An acceptor in a spherical valence band in an exchange field

The Luttinger parameters are γ₁ = 1 and γ₂ = γ₃ = 0.35. With spin-3/2 matrices J, in effective atomic units, H = 0.9375p² − 0.35(p·J)² − J_z − 1/r. Enclose E, the lowest level with F_z = L_z + J_z = 3/2 and even parity, in the 3D continuum.

Bounds are rounded outwards (lower ones down, upper ones up), and each ε up to which W ≥ 0 is proved is rounded down. Gaps and percentages come from the printed numbers.

The bands' inverse masses are 0.3 and 1.7. At p = 0 the states J_z = 3/2, 1/2, −1/2, −3/2 have energies −1.5, −0.5, 0.5 and 1.5, so the lowest edge is E₀ = −1.5. The kinetic energy is ½p·Gp for a 12×12 matrix G, whose symmetric choice has eigenvalues −0.4 (×4), 1.35 (×6) and 2.75 (×2). The momenta commute, so 0.7iε_abc J_c can be added to G_ab for free, which makes them 0.3 (×10) and 4.5 (×2).

The kinetic energy is at least 0.15p², and the sector's lowest Coulomb level has n = 1, so E ≥ −1/(2·0.3·1²) − 1.5 ≥ −3.1667. From above, the trial function e^(−λr) with nℓ, m, spin = 1s, 0, 3/2 has ⟨H⟩ = 0.5λ² − λ − 1.5, and λ = 1 gives E ≤ −2.

To prove E ≥ ε, show that H − ε has no negative eigenvalue. For a share t of the kinetic energy, write H − ε = [t(p² + λ²)/2 − 1/r] + W. The bracket is diagonal in the Sturmians, which are Coulomb functions with the common exponent λ and ⟨1/r⟩ = 1. Its entries are tλn − 1, with n = radial nodes + ℓ + 1, so only the first few are negative. W is a sum of squares ‖Xψ‖². Projecting each Xψ on a few Sturmians can only lower it, and leaves a finite matrix (Bazley–Fox).

Take t = 0.29, λ = 2.65 and ε = −2.5183, so that W = ½p·(G − 0.29)p + diag(0.0000375, 1.0000375, 2.0000375, 3.0000375). Drop the last term, which is positive. Let c₁ to c₁₀ be ψ's coefficients on (nℓ, m, spin) = (1s, 0, 3/2), (2s, 0, 3/2), (3s, 0, 3/2), (3d, 2, −1/2), (3d, 1, 1/2), (3d, 0, 3/2), (4s, 0, 3/2), (4d, 2, −1/2), (4d, 1, 1/2), (4d, 0, 3/2). The bracket is nonnegative on all others, and on these it gives
  −0.2315c₁² + 0.537c₂² + 1.3055c₃² + 1.3055c₄² + 1.3055c₅² + 1.3055c₆² + 2.074c₇² + 2.074c₈² + 2.074c₉² + 2.074c₁₀².
Projected on n ≤ 3, the term in p·(G − t)p adds
  0.8467(c₁ + (√2/3)c₂ − (√3/3)c₃ + 1.138c₄ − 1.138c₅ + (70√6/213)c₆ − (1/3)c₇ + 0.4648c₈ − 0.4648c₉ + 0.3286c₁₀)²
  + 0.9408(c₂ − (√2/2)c₇ + (70/71)c₈ − (70/71)c₉ + (35√2/71)c₁₀)²
  + 0.03158(c₄ − (70/141)c₅ + (35√2/141)c₆ + (√6/6)c₈ − 0.2027c₉ + 0.1433c₁₀)²
  + 0.02379(c₅ − 0.2346c₆ + (√6/6)c₉ − 0.09577c₁₀)²
  + 0.01854(c₆ + (√6/6)c₁₀)²
  + 0.02631(c₈ − (70/141)c₉ + (35√2/141)c₁₀)²
  + 0.01983(c₉ − 0.2346c₁₀)²
  + 0.01545(c₁₀)².
The sum has the diagonal 0.615, 1.67, 1.59, 2.43, 2.43, 1.88, 2.64, 3.20, 3.20, 2.65. Eliminating c₁₀ down to c₁ gives the pivots 2.65, 2.97, 2.71, 2.32, 1.82, 2.05, 1.79, 1.40, 0.957, 0.019. With no negative pivots, E ≥ −2.5183.

Now every square is projected on n ≤ N + 1 and ℓ ≤ max ℓ + 1. The upper bound is Rayleigh–Ritz's on n ≤ N, with its own λ, and both are checked in interval arithmetic.
N | max ℓ | functions | λ | t | lower | upper | gap/binding | seconds, given λ
1 | 0 | 1 | 2.6 | 0.29 | −2.50 | −2.00 | 0.64 | 0.2
2 | 1 | 2 | 2.4 | 0.29 | −2.355 | −2.00 | 0.46 | 0.2
3 | 2 | 6 | 2.3 | 0.298 | −2.304 | −2.237 | 0.086 | 0.2
5 | 4 | 18 | 2.3 | 0.297 | −2.2862 | −2.2724 | 0.018 | 0.2
7 | 5 | 34 | 2.3 | 0.29 | −2.2827 | −2.2773 | 0.0069 | 0.2
10 | 6 | 74 | 2.3 | 0.29 | −2.2806 | −2.27860 | 0.0026 | 0.2
14 | 7 | 122 | 2.3 | 0.29 | −2.27970 | −2.27899 | 9.1e-4 | 0.3
20 | 8 | 242 | 2.3 | 0.29 | −2.27933 | −2.279074 | 3.3e-4 | 0.5
28 | 10 | 442 | 2.3 | 0.29 | −2.279183 | −2.279088 | 1.2e-4 | 1
36 | 12 | 698 | 2.3 | 0.29 | −2.279137 | −2.279091 | 5.9e-5 | 2
The binding energy obeys 0.779091 ≤ E₀ − E ≤ 0.779137, and relative gaps use its lower end. The earlier lower bounds fall short of the best upper one by 114% (heaviest mass) and 31% (the worked projection).

Keeping only the lowest angular momenta, at N = 20 and the same λ, with t searched afresh:
max ℓ | its weight in ψ at N = 36 (uncertified) | lower | upper
0 | 0.8573 | −2.49 | −1.99
2 | 0.1413 | −2.2812 | −2.2742
4 | 0.0013 | −2.27933 | −2.279056
6 | 5.7e-6 | −2.27933 | −2.279074

At N = 20 and λ = 2.3, a small t leaves more Sturmians with tλn < 1, and a large t makes W ≥ 0 fail sooner:
t | 1/(tλ) | W ≥ 0 is proved up to ε = | lower
0.03 | 14.5 | −1.5794 | none found
0.07 | 6.21 | −1.6852 | −2.2824
0.2 | 2.17 | −2.0290 | −2.27969
0.29 | 1.50 | −2.2671 | −2.27933

The best Ritz function's moments (uncertified), with the first trial's in brackets, are ⟨1/r⟩ ≈ 1.73 (1.00), ⟨r⟩ ≈ 0.939 (1.50), ⟨p²⟩ ≈ 4.10 (1.00), ⟨J_z⟩ ≈ 1.41 (1.50) and ⟨J_z²⟩ ≈ 2.12 (2.25).

Other levels, bounded the same way:
sector | level | lower | upper | level − E ≥ | ≤
F_z = 1/2, even | 1 | −1.61609 | −1.61523 | 0.66300 | 0.66391
F_z = 3/2, odd | 1 | −1.75481 | −1.75479 | 0.52428 | 0.52435
F_z = 1/2, odd | 1 | −1.63365 | −1.63364 | 0.64544 | 0.64550

The sector's lowest level of H + gJ_z is concave in g, and its slope is the mean ⟨J_z⟩. So the chords between lower bounds at ±g and E ≤ −2.279091 enclose that mean.
g | lower at g | lower at −g | mean ≥ | ≤
0.3 | −1.858413 | −2.706449 | 1.402 | 1.425
0.03 | −2.236726 | −2.321613 | 1.4121 | 1.4174
0.003 | −2.274893 | −2.283382 | 1.399 | 1.431